Is there a gap in a chain that penalizes one entangled pair state?

Each site of an infinite chain has the states |0⟩, |1⟩, |2⟩, |3⟩, and H = Σhᵢ, where hᵢ acts on 2 consecutive sites as P₁ + P₂, with orthogonal projectors on
P₁: |01⟩ − |13⟩ − |22⟩ − |30⟩
P₂: the span of |23⟩, |32⟩
Bound Δ, the infimum of the positive spectrum over all finite defects and domain walls between zero-energy states.

All bounds are rounded outwards (lower ones down, upper ones up). The percentage width comes from the printed bounds, as does the percentage after “at least”, which is rounded down.

Up to period 3, the repeating patterns on which no term acts are 0, 1, 3, 02, 12, 002, 021, 031 and 112.

Upper bounds. H maps a finite defect in such patterns only to other shapes and positions of it, and any positive level among these is at least Δ (z is the Bloch phase per step, tried at ±1). A search of hundreds of defects for low levels gave these examples:
- …000 2 333… cannot move. On it H = 1.
- …111 3 000…, …111 01 000… and …111 22 000… form a closed class, which travels in steps of 1. On it 4H = [[2+z+z⁻¹,−1−z⁻¹,1+z⁻¹], [−1−z,1,−1], [1+z,−1,1]]. At z = −1 there are 2 zero modes, and the next level is 1/2.
- …000 1 333…, …000 22 333… and …000 30 333… form a closed class, which travels in steps of 1. On it 4H = [[2−z−z⁻¹,−1+z⁻¹,−1+z⁻¹], [−1+z,5,1], [−1+z,1,1]]. At z = 1 there is 1 zero mode, and the next level is (3 − √5)/4 ≤ 0.1910.
- …0202 2 000… reaches more than 1000 shapes. Keeping 3, 10, 40, 200, 1000 of them, always adding the narrowest neighbour (widths up to 2, 3, 5, 7, 11), and minimizing ⟨H²⟩/⟨H⟩, which ignores zero modes, gives Δ ≤ 1.00, 0.514, 0.157, 0.120, 0.109.

On 3 sites, h₁+h₂ splits the strings on which it acts into connected classes:
001 013 022 030 133 223 303 (and 1 more with this spectrum): [[1,−1,−1,−1,0,0,0], [−1,2,1,1,−1,−1,−1], [−1,1,1,1,0,0,0], [−1,1,1,1,0,0,0], [0,−1,0,0,1,1,1], [0,−1,0,0,1,5,1], [0,−1,0,0,1,1,1]]/4, characteristic polynomial x⁴(x − 1)(16x² − 32x + 11), eigenvalues 0 (×4), (4 − √5)/4, 1, (4 + √5)/4
010 101 113 122 130 220 300: [[1,0,0,0,−1,−1,−1], [0,1,−1,−1,−1,0,0], [0,−1,1,1,1,0,0], [0,−1,1,1,1,0,0], [−1,−1,1,1,2,1,1], [−1,0,0,0,1,1,1], [−1,0,0,0,1,1,1]]/4, eigenvalues 0 (×5), 3/4, 5/4
012 132 201 213 222 230 302: [[1,−1,0,0,−1,0,−1], [−1,5,0,0,1,0,1], [0,0,1,−1,−1,−1,0], [0,0,−1,1,1,1,0], [−1,1,−1,1,2,1,1], [0,0,−1,1,1,5,0], [−1,1,0,0,1,0,1]]/4, characteristic polynomial x³(4x² − 7x + 2)(4x² − 9x + 4), eigenvalues 0 (×3), (7 − √17)/8, (9 − √17)/8, (7 + √17)/8, (9 + √17)/8
023 (and 7 more with this spectrum): 1
232 (and 1 more with this spectrum): 2

Lower bounds. Let εₘ be the least nonzero level of m consecutive terms with open ends. Terms more than 1 apart commute, so their products are ≥ 0, and ‖h‖ ≤ 1. Squaring the block and adding its translates, as Knabe did, then gives Δ ≥ (mεₘ − 1)/(m − 1), which no length below makes positive. More flexibly, a semidefinite program makes Σᵢⱼhᵢhⱼ/(m − |i − j|) − γΣhᵢ/m + Y⊗1 − 1⊗Y ≥ 0 on the block, where Y acts on the excited states of m − 1 terms, within each class of strings that they connect. Over all translates Y cancels and only distant products are missing, so H² ≥ γH and Δ ≥ γ.
m | largest matrix | εₘ ≥ | in the class of | unknowns in Y | γ | seconds
2 | 7 | 0.3596 | 012 | 3 | fails (≈ −0.21) | 0.02
3 | 28 | 0.1837 | 0010 | 35 | fails (≈ −0.013) | 0.06
4 | 58 | 0.1300 | 00102 | 390 | 0.0401 | 1
5 | 232 | 0.1129 | 000103 | 4487 | 0.0627 | 28

What mattered at m = 4. Each version of that inequality is limited by a worst block state (uncertified), whose products at distance 0, 1, … add up to about the best γ, in units of its energy. With Y = 0 it has 12, 38, 38, 12% of its energy on successive terms, whereas Y forces equal shares.
version | % of its energy in the leading parts of h | products by distance | γ
Y = 0 | P₁: 58, P₂: 42 | 1.000, −1.177, 0.031, 0.002 | none
no products beyond distance 1 | P₁: 60, P₂: 40 | 1.000, −1.071 | none
full | P₁: 57, P₂: 43 | 1.0000, −0.9845, 0.0231, 0.0016 | 0.0401

So 0.0627 ≤ Δ ≤ 0.109, a width of 42% of the upper bound. The level ε₅ exceeds Δ by at least 3.5%.